Weighted cluster bounds for the t–J model on the Bernal stack of honeycomb lattices at n = 3/4

Spin-½ electrons move on an infinite three-dimensional lattice with sites A, B, C and D in each cell, and the operators c are projected so that no site is doubly occupied. Each cell's bonds, with the far end's cell offset in brackets, are of two types:
  α (in the layers): A–B, C–D, B–A(1,0,0), D–C(1,0,0), B–A(0,1,0), D–C(0,1,0), with t = 1, J = 1
  β (between layers): B–C, C–B(0,0,1), with t = 0.5, J = 0.25
Coordination numbers are 3 for A and D, and 5 for B and C.

  H = Σ_bonds [−t T_ij + J(S_i·S_j − (1/4) n_i n_j)],

with T_ij = Σ_σ (c†_iσ c_jσ + h.c.), n_i = n_i↑ + n_i↓ and S_i the spin at i. There are n = 3/4 electrons per site, or 3 per cell, and e is the ground-state energy per site. How well do clusters of 2 to 10 sites bound e from below?

Bounds are rounded outwards (lower ones down, upper ones up). Unless stated otherwise, gaps and percentages come from the printed numbers.

Single bonds. First write H as a sum of two-site operators h.
  α, 6 per cell (1 = A, 2 = B): h = −T_12 + S_1·S_2 − 0.25 n_1 n_2. With N = 0 to 2 electrons the lowest levels are 0, −1 and −1.
  β, 2 per cell (1 = B, 2 = C): h = −0.5 T_12 + 0.25 S_1·S_2 − 0.0625 n_1 n_2. The levels are 0, −0.5 and −0.25.
The minima add, so e ≥ [6 × (−1) + 2 × (−0.5)]/4 = −1.7500.

Upper bounds come from trial states. Uncorrelated sites, filled at random, have energy −117/512. A Fermi sea with one fixed spin direction on each site in a doubled cell (a net spin of 0.08 per site, densities that differ by up to 0.53 on equivalent sites) gives e ≤ −0.8041. Separate rods holding 3/4 of the bonds, in matrix-product states of bond dimension 120, give e ≤ −0.9217. A gap is the distance from a lower bound to −0.9217, relative to the energy −117/512 + 0.9217 ≈ 0.6932 gained over the uncorrelated sites.

Anderson's clusters. Averaging a ground state over the lattice's symmetries keeps its energy and gives equivalent terms equal means. The equivalent sites are A ~ D and B ~ C. So if a cluster operator h has the same total coefficient, for each type of term, as one cell of H − μ Σ n_i, then 4e − 3μ = ⟨h⟩, which is at least the lowest level λ of h over all sectors of particle number and Sᶻ. Each bound has its own best μ, and a cluster's means refer to a mixture of the lowest states of h with the right density. The table gives the lower bound on e when each total is shared equally, and when the shares are optimized. Sites are named by position, so B100 is site B of cell (1,0,0).
row | sites | shape | bonds | largest sector | equal weights | optimized | gap | seconds
(a) | A000 B000 C000 | path | 1α 1β | 6 | −1.6777 | −1.6695 | 108% | <0.1
(b) | B000 C000 D000 A010 | path | 2α 1β | 12 | −1.6036 | −1.6036 | 98% | <0.1
(c) | B000 C000 D000 C010 | path | 2α 1β | 12 | −1.5634 | −1.5421 | 89% | <0.1
(d) | A000 B000 C000 A010 A100 | star | 3α 1β | 30 | −1.2842 | −1.2639 | 49% | <0.1
(e) | B000 C000 D000 C010 C100 | tree | 3α 1β | 30 | −1.3593 | −1.3469 | 61% | <0.1
(f) | B000 C000 D000 A010 B010 C010 | 6-ring | 4α 2β | 90 | −1.4684 | −1.4684 | 79% | <0.1
(g) | C000 A001 B001 C001 A011 A101 | star | 3α 2β | 90 | −1.2790 | −1.2401 | 46% | <0.1
(h) | B000 C000 A010 B010 A100 B100 A110 | 6-ring, one dangling site | 6α 1β | 210 | −1.3257 | −1.3041 | 55% | 0.2
(i) | B001 C010 A011 B011 C011 A021 A111 | tree | 4α 2β | 210 | −1.3065 | −1.2258 | 44% | 0.4
(j) | B000 C000 D000 A010 B010 A100 B100 A110 | 6-ring, two dangling sites | 7α 1β | 560 | −1.3586 | −1.2924 | 53% | 0.6
(k) | B011 C100 A101 B101 C101 A111 B111 A201 | tree | 5α 2β | 560 | −1.3192 | −1.2124 | 42% | 0.6
(l) | B000 C000 D000 A010 B010 C010 A100 B100 A110 | two 6-rings | 8α 2β | 1680 | −1.3094 | −1.2773 | 51% | 1
(m) | B001 C010 A011 B011 C011 A021 B101 A111 B111 | tree | 6α 2β | 1680 | −1.3272 | −1.2068 | 41% | 2
(n) | B000 C000 D000 A010 B010 C010 A100 B100 C100 A110 | four 6-rings | 9α 3β | 4200 | −1.2709 | −1.2612 | 49% | 5
(o) | B011 B021 B101 C110 A111 B111 C111 A121 B121 A211 | tree | 7α 2β | 4200 | −1.3097 | −1.1998 | 40% | 4
With equal weights (f), (h), (i), (j), (k), (l), (m) and (o) each lose to some smaller cluster. Optimized, (d) with 5 sites beats every equal-weight row. At equal size, optimized (g) beats (f), (i) beats (h), (k) beats (j), (m) beats (l) and (o) beats (n) despite having fewer bonds.

Number the sites as listed, from 1. Row (a) has bonds α 12, β 23. Its optimized weights, at μ = 0.54, round to
  h = −6 T_12 − T_23 + 6 S_1·S_2 + 0.5 S_2·S_3 − 1.5 n_1 n_2 − 0.125 n_2 n_3 − 1.08 n_1 − 0.22 n_2 − 0.86 n_3.
With 0, 1, 2, … electrons the lowest levels are about 0.00, −6.74, −8.299, −8.293. The proved minimum gives e ≥ [−8.2990 + 0.54 × 3]/4 ≥ −1.6698. A separate certificate, not shown, has less rounded coefficients, and its own minimum over all particle numbers gives −1.6695.

Row (d) has bonds α 12 24 25, β 23. Its optimized weights, at μ = 0.43, round to
  h = −6(T_12 + T_24 + T_25)/3 − T_23 + 6(S_1·S_2 + S_2·S_4 + S_2·S_5)/3 + 0.5 S_2·S_3 − 1.5(n_1 n_2 + n_2 n_4 + n_2 n_5)/3 − 0.125 n_2 n_3 − 0.86(n_1 + n_4 + n_5)/3 − 0.9 n_2 + 0.04 n_3.
The levels are about 0.00, −4.20, −6.27, −6.344, −6.346, −5.92. The proved minimum gives e ≥ [−6.3460 + 0.43 × 3]/4 = −1.2640. A separate certificate with less rounded coefficients gives −1.2639.

Row (g) has bonds α 23 35 36, β 13 34. Its optimized weights, at μ = 0.46, round to
  h = −6(T_23 + T_35 + T_36)/3 − (T_13 + T_34)/2 + 6(S_2·S_3 + S_3·S_5 + S_3·S_6)/3 + 0.5(S_1·S_3 + S_3·S_4)/2 − 1.5(n_2 n_3 + n_3 n_5 + n_3 n_6)/3 − 0.125(n_1 n_3 + n_3 n_4)/2 − 0.92(n_2 + n_5 + n_6)/3 + 0.03(n_1 + n_4)/2 − 0.95 n_3.
The levels are about 0.00, −4.17, −6.24, −6.319, −6.341, −6.339, −6.04. The proved minimum gives e ≥ [−6.3412 + 0.46 × 3]/4 = −1.2403. A separate certificate with less rounded coefficients gives −1.2401.

Row (m) has bonds α 13 34 46 48 78 89, β 24 45. In its certificate, at μ = 0.48, h is the sum over rows of the coefficient times the average of the operators.
operators | equal share | mean at equal shares (uncertified) | optimized coefficient, rounded
T_ij on α bonds, total −6:
  T_13 | 1/6 | 0.14 | −0.31
  T_34 | 1/6 | 0.33 | −1.39
  T_46 | 1/6 | 0.48 | −1.3
  T_48 | 1/6 | 0.28 | −1.95
  T_78, T_89 | 1/3 | 0.63 | −1.05
S_i·S_j on α bonds, total 6:
  S_1·S_3 | 1/6 | −0.61 | 0.11
  S_3·S_4 | 1/6 | −0.12 | 1.45
  S_4·S_6 | 1/6 | −0.27 | 1.23
  S_4·S_8 | 1/6 | −0.06 | 2.12
  S_7·S_8, S_8·S_9 | 1/3 | −0.24 | 1.09
n_i n_j on α bonds, total −1.5:
  n_1 n_3 | 1/6 | 0.85 | −0.39
  n_3 n_4 | 1/6 | 0.59 | −0.15
  n_4 n_6 | 1/6 | 0.48 | −0.41
  n_4 n_8 | 1/6 | 0.46 | 0.21
  n_7 n_8, n_8 n_9 | 1/3 | 0.35 | −0.76
n_i on A and D, total −0.96:
  n_3 | 1/3 | 0.90 | −0.22
  n_6 | 1/3 | 0.77 | −0.18
  n_8 | 1/3 | 0.68 | −0.56
n_i on B and C, total −0.96:
  n_1 | 1/6 | 0.95 | 0.22
  n_2, n_5 | 1/3 | 0.68 | −0.02
  n_4 | 1/6 | 0.69 | −1.3
  n_7, n_9 | 1/3 | 0.65 | 0.14
The terms that leave no choice add −(T_24 + T_45)/2 + 0.5(S_2·S_4 + S_4·S_5)/2 − 0.125(n_2 n_4 + n_4 n_5)/2.
The levels are about 0.00, −3.73, −5.41, −5.80, −6.14, −6.252, −6.268, −6.270, −6.268, −6.08. The proved minimum gives e ≥ [−6.2697 + 0.48 × 3]/4 ≥ −1.2075. A separate certificate with less rounded coefficients gives −1.2068. Equal weights let ⟨S_4·S_8⟩ exceed ⟨S_1·S_3⟩ by 0.55, and the optimum brings both to about −0.21.

Reweighting (m) gains 0.1204, or 30% of its gap at equal weights. By the unrounded bounds of separate runs, reweighting only S_i·S_j gives 47% of that gain, only T_ij gives 42%, only n_i gives 26% and only n_i n_j gives 24%. Reweighting all but S_i·S_j gives 58%, all but T_ij gives 92%, all but n_i gives 90% and all but n_i n_j gives over 99%.

The gap 0.2851 of (m) splits among the terms of H by the difference of their uncertified means:
term | coefficient per site | mean in the bound | in the best trial state | part of the gap
T_ij on α bonds | −1.5 | 0.414 | 0.318 | 0.144
T_ij on β bonds | −0.25 | 0.234 | 0.081 | 0.038
S_i·S_j on α bonds | 1.5 | −0.209 | −0.137 | 0.108
Three smaller terms, not listed, make up −0.005.

Result: −1.1998 ≤ e ≤ −0.9217, a gap of 40%. The lower bound comes from row (o), by a separate certificate that is not shown. The best mean-field energy found, −0.8041, is too high by 0.1176 to 0.3957.